14 free fermions in a floor plan of six rectangles

· · A ·
· B C D
E F · ·

The lettered columns are 2, 2, 1 and 2 wide, and the rows, from the top, 1, 1 and 2 high. Spinless fermions fill the lowest 14 levels λₙ of the continuum −∇² in their union, which has hard walls. Bound each level and the total energy. Do these levels obey Pólya's conjecture?

Bounds are rounded outwards (lower ones down, upper ones up), and the levels' ratios to Pólya's bound are rounded down. Gaps and percentages come from the printed bounds.

With area 14, the Li–Yau bound on the sum is 2π×14²/14 ≥ 87.96. Cutting the region into rectangles, and freeing each side that isn't entirely wall, lowers every level. A rectangle's levels are π² times the sum of (half-waves/length)² along x and y:

piece | size | hard on | levels/π²
A | 1×1 | left, right, top | 1 + (1/2)² = 5/4; too high: 1 + (3/2)² = 13/4
B | 2×1 | left, top | (1/4)² + (1/2)² = 5/16; (3/4)² + (1/2)² = 13/16; too high: (5/4)² + (1/2)² = 29/16
C | 1×1 | bottom | 0 + (1/2)² = 1/4; 1 + (1/2)² = 5/4; too high: 0 + (3/2)² = 9/4
D | 2×1 | right, bottom, top | (1/4)² + 1 = 17/16; (3/4)² + 1 = 25/16; too high: (5/4)² + 1 = 41/16
EF | 4×2 | left, right, bottom | (1/4)² + (1/4)² = 1/8; (1/2)² + (1/4)² = 5/16; (1/4)² + (3/4)² = 5/8; (3/4)² + (1/4)² = 5/8; (1/2)² + (3/4)² = 13/16; 1 + (1/4)² = 17/16; (3/4)² + (3/4)² = 9/8; 1 + (3/4)² = 25/16; too high: (1/4)² + (5/4)² = 13/8

Hard partitions raise every level:

piece | size | levels/π²
A | 1×1 | 1 + 1 = 2; too high: 1 + 2² = 5
BCD | 5×1 | (1/5)² + 1 = 26/25; (2/5)² + 1 = 29/25; (3/5)² + 1 = 34/25; (4/5)² + 1 = 41/25; 1 + 1 = 2; too high: (6/5)² + 1 = 61/25
EF | 4×2 | (1/4)² + (1/2)² = 5/16; (1/2)² + (1/2)² = 1/2; (3/4)² + (1/2)² = 13/16; (1/4)² + 1 = 17/16; (1/2)² + 1 = 5/4; 1 + (1/2)² = 5/4; (3/4)² + 1 = 25/16; (5/4)² + (1/2)² = 29/16; 1 + 1 = 2; too high: (1/4)² + (3/2)² = 37/16

Crouzeix–Raviart levels μₙ on triangles of diameter at most h give 1/λₙ ≤ 1/μₙ + (0.1893h)² (Liu). This proves λ₁₇ ≥ 21.1, which lets the Lehmann–Goerisch method turn 16 piecewise polynomial Ritz functions into lower bounds. Level by level, there are four lower bounds and two upper ones:

n | ≥ cut | ≥ enclosing 7×4 box | ≥ Liu | ≥ Lehmann | ≤ Ritz | ≤ partitioned
1 | 1.23 | 0.81 | 2.49 | 2.51732 | 2.51733 | 3.09
2 | 2.46 | 1.42 | 4.17 | 4.20072 | 4.20073 | 4.94
3 | 3.08 | 2.42 | 6.04 | 6.10796 | 6.10798 | 8.02
4 | 3.08 | 2.66 | 7.73 | 7.82597 | 7.82600 | 10.27
5 | 6.16 | 3.27 | 7.88 | 8.06185 | 8.06194 | 10.49
6 | 6.16 | 3.83 | 10.01 | 10.15727 | 10.15735 | 11.45
7 | 8.01 | 4.28 | 11.28 | 11.41923 | 11.41929 | 12.34
8 | 8.01 | 5.65 | 11.70 | 11.85462 | 11.85466 | 12.34
9 | 10.48 | 5.69 | 12.16 | 12.31771 | 12.31776 | 13.43
10 | 10.48 | 5.75 | 12.97 | 13.17493 | 13.17504 | 15.43
11 | 11.10 | 6.35 | 14.67 | 14.94142 | 14.94162 | 16.19
12 | 12.33 | 7.36 | 15.81 | 16.07595 | 16.07643 | 17.89
13 | 12.33 | 7.50 | 17.28 | 17.59995 | 17.60083 | 19.74
14 | 15.42 | 7.86 | 17.59 | 17.94206 | 17.94324 | 19.74

Below, bracketing sums the cut and partitioned columns, and the finer Liu row and the last row sum theirs. The other rows are separate runs. Rows with a polynomial degree use Lehmann–Goerisch and Ritz, on meshes that are plain or graded towards the re-entrant corners. Liu's totals are compared with the last upper bound.

method | size | total ≥ | total ≤ | gap/upper | time
bracketing | 5 and 3 pieces | 110 | 176 | 38% | –
Liu, h = 0.56 | 290 edges | 125.6 | – | 19% | 30 ms
Liu, h = 0.14 | 4904 edges | 151.7 | – | 1.6% | 0.4 s
degree 2 | 83 functions | no bound, as Ritz value 16 is 24.02 | 165.3 | – | 4 ms
degree 3 | 202 functions | 150.7 | 155.3 | 3.0% | 10 ms
degree 3, graded | 628 functions | 152.8 | 154.7 | 1.2% | 30 ms
degree 5, graded | 3016 functions | 154.1969 | 154.2002 | 0.0021% | 0.1 s

Pólya's λₙ ≥ 4πn/14 holds for all 14: in order, the levels are at least 2.80, 2.33, 2.26, 2.17, 1.79, 1.88, 1.81, 1.65, 1.52, 1.46, 1.51, 1.49, 1.50, 1.42 times as high. Summed, it would give 94.24, or 61% of the last upper bound.